Weighted Anderson clusters for the spin-(½, 5/2, ½) Heisenberg trimerized chain

Each cell n ∈ ℤ has spins aₙ, bₙ and cₙ of lengths ½, 5/2 and ½ (ħ = 1), and

H = Σₙ [aₙ·bₙ + bₙ·cₙ + 1.5 cₙ·aₙ₊₁].

Bound the ground-state energy per cell, e, by sharing each coupling among its copies in a finite cluster, equally and then optimally.

Gaps and percentage ranges come from the printed, rounded bounds, and the ranges are rounded outwards (lower ends down, upper ends up).

If the translates of K add up to H, then e is at least K's lowest level. All bounds are verified and rounded outwards. On the consecutive sites b₁, c₁, a₂, b₂ (written b₁…b₂), equal shares give

K = a₂·b₂ + b₁·c₁ + (3/2) c₁·a₂.

For total spin 0, with b₁ + c₁ of length 2 or 3, the matrix is [[−15/4, √35/8], [√35/8, 2]]. The lowest sectors of K begin at −(7 + 2√141)/8 ≈ −3.844 for total spin 0 (2 multiplets), −3.809 for 1 (4), −3.737 for 2 (4) and −3.618 for 3 (4). So e ≥ −3.844.

On a₁…b₂, equal shares give

K = (1/2) (a₁·b₁ + a₂·b₂) + b₁·c₁ + (3/2) c₁·a₂.

The lowest sectors of K begin at −3.856 for total spin ½ (6 multiplets), −3.800 for 3/2 (8), −3.697 for 5/2 (8) and −3.519 for 7/2 (8). So e ≥ −3.856.

The lowest multiplet has ⟨a₁·b₁⟩ = −1.75 and ⟨a₂·b₂⟩ = −1.66. To first order, moving part of a positive coupling to a copy with a higher mean raises the level. Optimizing and rounding gives

K = 0.05 a₁·b₁ + 0.95 a₂·b₂ + b₁·c₁ + 1.5 c₁·a₂.

The lowest sectors of K begin at −3.828 for total spin ½, −3.771 for 3/2, −3.670 for 5/2 and −3.515 for 7/2. So e ≥ −3.828.

Matrix-product states of bond dimension χ give e ≤ −3.740 (χ = 2), −3.767 (χ = 4), −3.775 (χ = 8) and −3.777 (χ = 16 to 48). For 9 of the 19 clusters tried, picked by their results, the table has the lower bound with equal shares, that level's total spin, and the bound with optimized shares. A gap is the distance to −3.777 as a fraction of |e| ≈ 3.777.

cluster | spins | states | equal shares | total spin | gap | optimized | gap | time
b₁…b₂ | 4 | 144 | −3.844 | 0 | 1.8% | −3.844 | 1.8% | 0.01 s
c₁…a₃ | 5 | 96 | −3.828 | 5/2 | 1.4% | −3.828 | 1.4% | 0.01 s
b₁…a₃ | 6 | 576 | −3.861 | 0 | 2.2% | −3.828 | 1.4% | 0.02 s
b₁…b₃ | 7 | 3456 | −3.794 | 5/2 | 0.45% | −3.793 | 0.42% | 0.04 s
c₁…a₄ | 8 | 2304 | −3.835 | 0 | 1.5% | −3.817 | 1.1% | 0.1 s
a₁…b₃ | 8 | 6912 | −3.812 | 2 | 0.93% | −3.792 | 0.40% | 0.2 s
b₁…c₃ | 8 | 6912 | −3.812 | 2 | 0.93% | −3.792 | 0.40% | 0.2 s
b₁…a₄ | 9 | 13824 | −3.820 | 5/2 | 1.1% | −3.791 | 0.37% | 0.3 s
a₁…a₄ | 10 | 27648 | −3.832 | 2 | 1.5% | −3.790 | 0.34% | 0.9 s

So −3.790 ≤ e ≤ −3.777. The lower bound comes from the row a₁…a₄, whose shares are listed below. The cluster c₁…a₄, which cuts b₁·c₁ on the left and a₄·b₄ on the right, leaves an optimized gap of 0.040, which is 2.7 times the 0.015 of a₁…b₃, which cuts c₀·a₁ on the left and b₃·c₃ on the right. On c₁…a₄ optimizing gains 0.018. With the rest kept equal, reweighting aₙ·bₙ and bₙ·cₙ alone recovers 56% of the unrounded gain; cₙ·aₙ₊₁ alone, 77% (separate gains need not add up).

On a₁…a₄, the rounded shares below, listed from left to right, prove e ≥ −3.790. At the optimum, some state of the lowest level gives all copies of a term one mean. The means are uncertified.

term | copies' means at equal shares | new shares | common mean at the optimum | trial state
aₙ·bₙ | −1.75, −1.70, −1.69 | 0.01, 0.53, 0.46 | −1.695 | −1.694
bₙ·cₙ | −1.70, −1.69, −1.56 | 0.4, 0.54, 0.06 | −1.694 | −1.694
cₙ·aₙ₊₁ | −0.26, −0.26, −0.41 | 0.7, 0.76, 0.04 | −0.267 | −0.259

The classical energy is −2.875, so fluctuations deepen it by 31.3 to 31.9%. Linear spin-wave theory gives −3.7457, above [−3.790, −3.777].

With coupling J on cₙ·aₙ₊₁, the cluster a₁…b₂ has these rounded best shares. The upper bounds use χ ≤ 16.

J | equal-share bound | shares of aₙ·bₙ | e ≥ | e ≤
0.375 | −3.565 | 0.1, 0.9 | −3.563 | −3.548
0.75 | −3.645 | 0.05, 0.95 | −3.638 | −3.611
2.25 | −4.131 | 0.05, 0.95 | −4.068 | −3.999
3 | −4.462 | 0.05, 0.95 | −4.356 | −4.273